The transverse-field Ising model on a 9-site fragment of the face-centred cubic lattice, at Γ = 3

With Pauli matrices on 9 sites, H = C − Γ Σ Xᵢ and C = Σ J ZᵢZⱼ over 13 bonds:
J = −1 on 1–2, 1–3, 1–4, 2–4, 3–6, 3–7, 4–7, 4–9, 5–8, 5–9, 6–7, 7–9, 8–9
Bound the lowest energy E₀.

Bounds are rounded outwards (lower ones down, upper ones up), and the values g(b) are rounded down before they are summed. Errors come from the printed bounds.

C is least, −13, in 2 configurations, such as all up. So −13 − 9×3 = −40 ≤ E₀ ≤ −27, the energy with every X = 1. Give each site half of its bonds' energy, of size at most ½Σ|J|. Xᵢ anticommutes with that, so E₀ ≥ −4×√(3² + 1²) − 2×√(3² + 1.5²) − 3×√(3² + 2²) ≥ −30.174.

No off-diagonal element is positive, so E₀ ≥ min Hψ/ψ over configurations, for any ψ > 0 (Barta). Take ψ = r^(C/2) with r = 0.835. If flipping site i raises C by 2bᵢ, then Hψ/ψ = Σ g(bᵢ) with g(b) = −b/2 − 3×0.835ᵇ, which is at least −3.459 at b = 4, −3.247 at 3, −3.092 at 2, −3.005 at 1, −3 at 0, −3.093 at −1, −3.303 at −2, −3.654 at −3, −4.172 at −4. The worst configuration at each value of C:
C | configurations | down spins of the worst | Hψ/ψ
−13 | 2 | {} | 3g(4) + 2g(3) + 4g(2) ≥ −29.239
−9 | 12 | {5} | 2g(4) + 2g(3) + 3g(2) + g(0) + g(−2) ≥ −28.991
−7 | 12 | {1} | 2g(4) + 4g(2) + g(1) + g(0) + g(−3) ≥ −28.945
−5 | 48 | {1…8} | 2g(3) + 4g(2) + 2g(0) + g(−4) ≥ −29.034
−3 | 60 | {2,3} | g(4) + 4g(2) + g(0) + g(−1) + g(−2) + g(−3) ≥ −28.877
−1 | 116 | {4,5} | g(3) + 2g(2) + g(1) + 3g(0) + g(−2) + g(−4) ≥ −28.911
1 | 100 | {3,4} | 3g(2) + 3g(0) + g(−1) + g(−3) + g(−4) ≥ −29.195
3 | 78 | {4,5,6} | 2g(1) + 4g(0) + 2g(−2) + g(−4) ≥ −28.788
5 | 84 | {3,4,5} | 5g(0) + g(−1) + g(−2) + g(−3) + g(−4) ≥ −29.222
So Barta's bound is E₀ ≥ −29.239.

The eigenvector certifies −28.31206 ≤ E₀ ≤ −28.31205. It has mean X ≈ 0.94, and weight ≈ 0.043 on the 2 minima of C. Optimized Barta and Rayleigh bounds, with sizes counted after symmetry, and errors from that upper end relative to the 1.31205 that it gains below −27:
  log ψ ∝ C (1 parameter): −29.228 (70%) and −28.283 (2.2%)
  a weight per bond (8 parameters): −29.091 (59%) and −28.284 (2.1%)
  + ZᵢZⱼ at distance 2 (14 parameters): −28.616 (23%) and −28.3107 (0.10%)
  + all ZᵢZⱼ (17 parameters): −28.452 (11%) and −28.31151 (0.041%)
  + any function of each bᵢ (22 parameters): −28.359 (3.6%) and −28.31196 (<0.01%)
Minimizing ⟨H⟩ subject only to ⟨O†O⟩ ≥ 0 needs no enumeration. It gives −28.380 (5.2%; 56 moments) with O spanned by 1 and single Paulis, −28.380 (5.2%; 120 moments) with bond ZZ too and −28.31297 (0.070%; 675 moments, 0.3 s) with all bond strings.

The two simple lower bounds at other fields, each retuned:
Γ | anticommutation ≥ | r | Barta ≥ | E₀ ≤
0.25 | −13.22 | 0.43 | −13.26 | −13.10
1 | −15.98 | 0.627 | −15.54 | −14.72
10 | −91.02 | 0.9496 | −90.60 | −90.34